Certifying the spin gap of a pentagonal pyramid in the Hubbard model

The six sites have one orbital each, and the 10 bonds are 1–2–3–4–5–6, 1–5, 1–6, 2–6, 3–6 and 4–6. The Hamiltonian is H = −t Σ hᵢⱼ + U Σ nᵢ↑nᵢ↓, where hᵢⱼ = Σσ (c†ᵢσ cⱼσ + h.c.) hops along a bond. Here t = 1 and U = 4, so energies are in units of t.

For seven electrons in this finite lattice model, E(S) is the lowest energy with total spin S. Which spin lies lowest, and by how much?

Bounds are rounded outwards (lower ones down, upper ones up). Gaps and percentages come from the rounded numbers.

The one-electron levels are −3.449, −0.618 (twice), 1.449 and 1.618 (twice), so seven free electrons leave an open shell, with one in the orbital at 1.449. Site by site, the frontier orbital is (0.24, 0.24, 0.24, 0.24, 0.24, −0.84) at 1.449.

S | multiplets | free electrons | E(S) ≤ (numerical eigenvector)
1/2 | 210 | −7.92 | −1.380
3/2 | 84 | −5.69 | −0.237
5/2 | 6 | −3.45 | 0.551

The trial states suggest Δ = E(3/2) − E(1/2) ≈ 1.143, but a positive lower bound on Δ needs a lower bound on E(3/2) above −1.380. We minimize ⟨H⟩ over moments for which ⟨A†B⟩ is a positive semidefinite matrix, and verify the dual solution in interval arithmetic. The sector enters as ⟨A†Z⟩ = 0 for Z = Σnᵢ − 7 and the total Sᶻ − S and S⁺, which annihilate a multiplet's top state. Operators that lead to an impossible sector are set to annihilate the state. Moments are averaged over the 10 permutations of the sites that preserve H. Rung 0 draws A and B from 1, cᵢσ, nᵢ, nᵢ↑nᵢ↓, cᵢ↑cᵢ↓ and the spins Sᵢ, and each later rung adds a family, all together with adjoints, spin-rotated images and i ↔ j.

rung | added | moments | seconds | E(1/2) ≥ | E(3/2) ≥ | Δ ≥ | Δ ≤
0 | – | 39 and 39 | 0.08 | −3.922 | −1.686 | −0.306 | 3.685
1 | nᵢ↓cᵢ↑ on the 6 sites | 53 and 53 | 0.1 | −2.062 | −1.120 | 0.260 | 1.825
2 | Sᶻᵢcⱼ↑ + S⁻ᵢcⱼ↓ on the 10 bonds | 127 and 127 | 0.3 | −1.598 | −0.633 | 0.747 | 1.361
3 | Sᶻᵢcₖ↑ + S⁻ᵢcₖ↓ on the 5 pairs i, k two bonds apart | 181 and 181 | 0.5 | −1.534 | −0.585 | 0.795 | 1.297
4 | nᵢcⱼ↑ on the 10 bonds | 287 and 287 | 1.4 | −1.490 | −0.516 | 0.864 | 1.253
5 | c†ᵢσ cⱼσ′ and cᵢσ cⱼσ′ on the 10 bonds | 336 and 336 | 1.7 | −1.483 | −0.480 | 0.900 | 1.246
6 | c†ⱼ↓cᵢ↑cᵢ↓ on the 10 bonds | 458 and 458 | 2.2 | −1.457 | −0.452 | 0.928 | 1.220

Rung 1 is the first to prove Δ > 0, and the last bracket is 26% as wide as the expected gap. For the other spins, a certified diagonalization gives E(5/2) ≥ 0.550. So the ground state is a doublet, and these bounds put every other spin at least 0.928 higher. Here the sectors are small enough for verified Cholesky factorizations of H − E. With the numerical eigenvectors they give −1.3808 ≤ E(1/2) ≤ −1.3807 and −0.2372 ≤ E(3/2) ≤ −0.2371, so 1.1435 ≤ Δ ≤ 1.1437. The differences of each rung's two lower bounds, 0.942, 0.965, 0.949, 0.974, 1.003 and 1.005 from rung 1 on, are only estimates. At rung 6, a rotation-invariant mixture with only ⟨S²⟩ ≥ 15/4 has 211 moments and gives E(3/2) ≥ −0.897, a loss of 0.445. Keeping Sᶻ = 3/2 but dropping the condition on S⁺ gives −0.457, a loss of 0.005.

Some uncertified moments at rung 6, beside the symmetry-averaged trial states', are:

moment | S = 1/2, optimum | S = 1/2, trial | S = 3/2, optimum | S = 3/2, trial
⟨Sᶻ₁⟩ | 0.028 | 0.022 | 0.236 | 0.245
⟨Sᶻ₆⟩ | 0.361 | 0.390 | 0.321 | 0.273
⟨h₁₂⟩ | 0.994 | 1.027 | 0.582 | 0.479
⟨h₁₆⟩ | 0.388 | 0.367 | 0.439 | 0.513
electrons per orbital at −3.449 | 1.939 | 1.930 | 1.962 | 1.958
electrons per orbital at −0.618 | 1.846 | 1.868 | 1.417 | 1.394
electrons per orbital at 1.449 | 0.939 | 0.968 | 0.898 | 0.766
electrons per orbital at 1.618 | 0.215 | 0.183 | 0.653 | 0.744

For other values of U the first rungs give these lower bounds on Δ.

U | E(1/2) ≤ | E(3/2) ≤ | difference | rung 1 | rung 2 | rung 3 | rung 4 | rung 5 | rung 6
−8 | −28.193 | −20.849 | 7.344 | 6.695 | 6.757 | 6.797 | 6.925 | 6.974 | 7.039
−2 | −12.245 | −9.281 | 2.964 | 2.626 | 2.664 | 2.692 | 2.750 | 2.782 | 2.806
1 | −6.081 | −4.134 | 1.947 | 1.609 | 1.747 | 1.774 | 1.819 | 1.876 | 1.883
2 | −4.388 | −2.737 | 1.651 | 1.064 | 1.343 | 1.385 | 1.439 | 1.493 | 1.510
8 | 3.662 | 4.203 | 0.541 | −0.583 | 0.136 | 0.170 | 0.260 | 0.275 | 0.310
16 | 12.371 | 12.482 | 0.111 | −1.113 | −0.273 | −0.240 | −0.157 | −0.145 | −0.106